Free energy of the spin-½ transverse-field Ising ferromagnet on the bilayer square lattice with two types of bond at T = 2

The infinite bilayer square lattice has sites A and B in each cell (x,y). With a bare letter meaning cell 0, the bonds of type 1 are the translates of A–A(1,0), A–A(0,1) and A–B; those of type 2 are the translates of B–B(1,0) and B–B(0,1). Each site has Pauli matrices X, Y, Z, and H is the sum of −XᵢXⱼ over bonds of type 1, −(1/2) XᵢXⱼ over bonds of type 2 and −2 Zᵢ over sites. Bound f = −T ln tr e^(−H/T) per site.

Bounds are rounded outwards (lower ones down, upper ones up). Gaps and their scale Δ come from the printed numbers, and Δ is rounded up.

Cover the lattice with copies of a tile of N sites. The product of their Gibbs states gives Nf ≤ −T ln tr e^(−H_tile/T) + ⟨cut bonds⟩ (Gibbs–Bogoliubov). For a lower bound, put bonds related by H's symmetries in one class, and divide each coupling in the tile by the share of its class that the tiles keep. H is then the mean of that tiling's symmetric images, and as f is concave in H, Nf is at least the scaled tile's free energy.

The tile 1 = A, 2 = B has these levels.
even number of ↓: on ↑↑, ↓↓, [−4, −1; −1, 4] gives −√17, √17
odd number of ↓: on ↑↓, ↓↑, [0, −1; −1, 0] gives −1, 1
The trace is e^(2.062) + e^(1/2) + e^(−1/2) + e^(−2.06) ≈ 10.24, and the cut bonds average zero, so f ≤ −2.3263. It lacks a class of bond, and so gives no lower bound.

The tile 1 = A(0,−1), 2 = B(0,−1), 3 = A, 4 = B, repeated by (1,0) and (0,2), has these levels.
even number of ↓: the characteristic polynomial has the factor 64E⁶ − 4912E⁴ + 25996E² − 49, and the levels are −8.428, −2.391, −1/2, −0.043, 0.043, 1/2, 2.391, 8.428
odd number of ↓: −6.136, −4.310, −3.756, −2.582, 2.582, 3.756, 4.310, 6.136
With them unrounded, the trace is e^(4.21) + e^(3.07) + e^(2.16) + e^(1.88) + e^(1.29) + … ≈ 116.2, so f ≤ −2.3776. Scaling 1–3, 2–4 by 4 makes the trace e^(5.341) + e^(4.872) + e^(3.27) + e^(2.86) + e^(1.87) + … ≈ 397.3, so f ≥ −2.9924.

These are the bounds from the tiles found to keep the most squared coupling, with times that leave out that search.
N | bonds kept | f ≥ | f ≤ | time
2 | 1 of 5 | – | −2.3263 | <0.01 s
4 | 4 of 10 | −2.9924 | −2.3776 | <0.01 s
6 | 7 of 15 | −2.8939 | −2.3954 | 0.01 s
8 | 12 of 20 | −2.8047 | −2.4381 | 0.03 s

Now order the sites by y, then x, then letter. Give each a shield, a few earlier sites, and let h be its bonds to earlier sites plus its field. By strong subadditivity, f is at least the mean over sites of ⟨h⟩ − T[S(site and shield) − S(shield)]. Each term alone is at least −T ln λmax(R), where R is e^(−h/T) traced over the site.
A has the earlier neighbours A(−1,0), A(0,−1), and R has eigenvalues 3.086 (×2), 4.356 (×2). Its shield then grows by A(1,−1), B(−1,0), B(0,−1).
B has the earlier neighbours A, B(−1,0), B(0,−1), and R has eigenvalues 3.086 (×2), 3.386 (×4), 4.356 (×2). Its shield then grows by B(1,−1), A(1,−1).
So −ln(4.356 × 4.356) gives f ≥ −2.95. The Markov entropy decomposition instead minimizes that mean over density matrices that agree wherever their images under H's symmetries overlap, with shields grown to k sites. Its gap to the best tiling's f ≤ −2.4381 is given relative to Δ = 1.27, the most that the best lower bound lets f lie below −T ln 2.
k | unknown averages | f ≥ | gap/Δ | time
2 | 57 | −2.7727 | 26% | 0.09 s
3 | 82 | −2.7222 | 22% | 0.1 s
4 | 445 | −2.6733 | 19% | 0.8 s
5 | 1684 | −2.6524 | 17% | 16 s

These are some uncertified averages in the density matrices that attain those bounds, with a dash where none of them holds the sites.
average | k = 2 | k = 3 | k = 5
⟨XX⟩ on A, A(1,0) | 0.593 | 0.577 | 0.621
⟨XX⟩ on A, B | 0.544 | 0.536 | 0.518
⟨XX⟩ on B, B(1,0) | 0.500 | 0.496 | 0.379
⟨Z⟩ on A | 0.468 | 0.490 | 0.491
⟨Z⟩ on B | 0.579 | 0.582 | 0.632
⟨XX⟩ on A, A(1,−1) | 0.800 | 0.565 | 0.610
⟨XX⟩ on A(−1,0), A(1,−1) | – | 0.772 | 0.759
⟨XX⟩ on A, B(−1,0) | 0.731 | 0.721 | 0.440
⟨XX⟩ on B(−1,0), B(0,−1) | 0.680 | 0.679 | 0.358

For comparison, the high-temperature series −T ln 2 − (23/8)T⁻¹ + (177/64)T⁻³ is no bound. It is set beside the bounds on f here.
T | k = 3 ≥ | tiles ≤ | series
8 | −5.975 | −5.860 | −5.899
4 | −3.576 | −3.377 | −3.448
2 | −2.723 | −2.438 | −2.478
1 | −2.561 | −2.209 | −0.803
1/2 | −2.557 | −2.172 | 16.028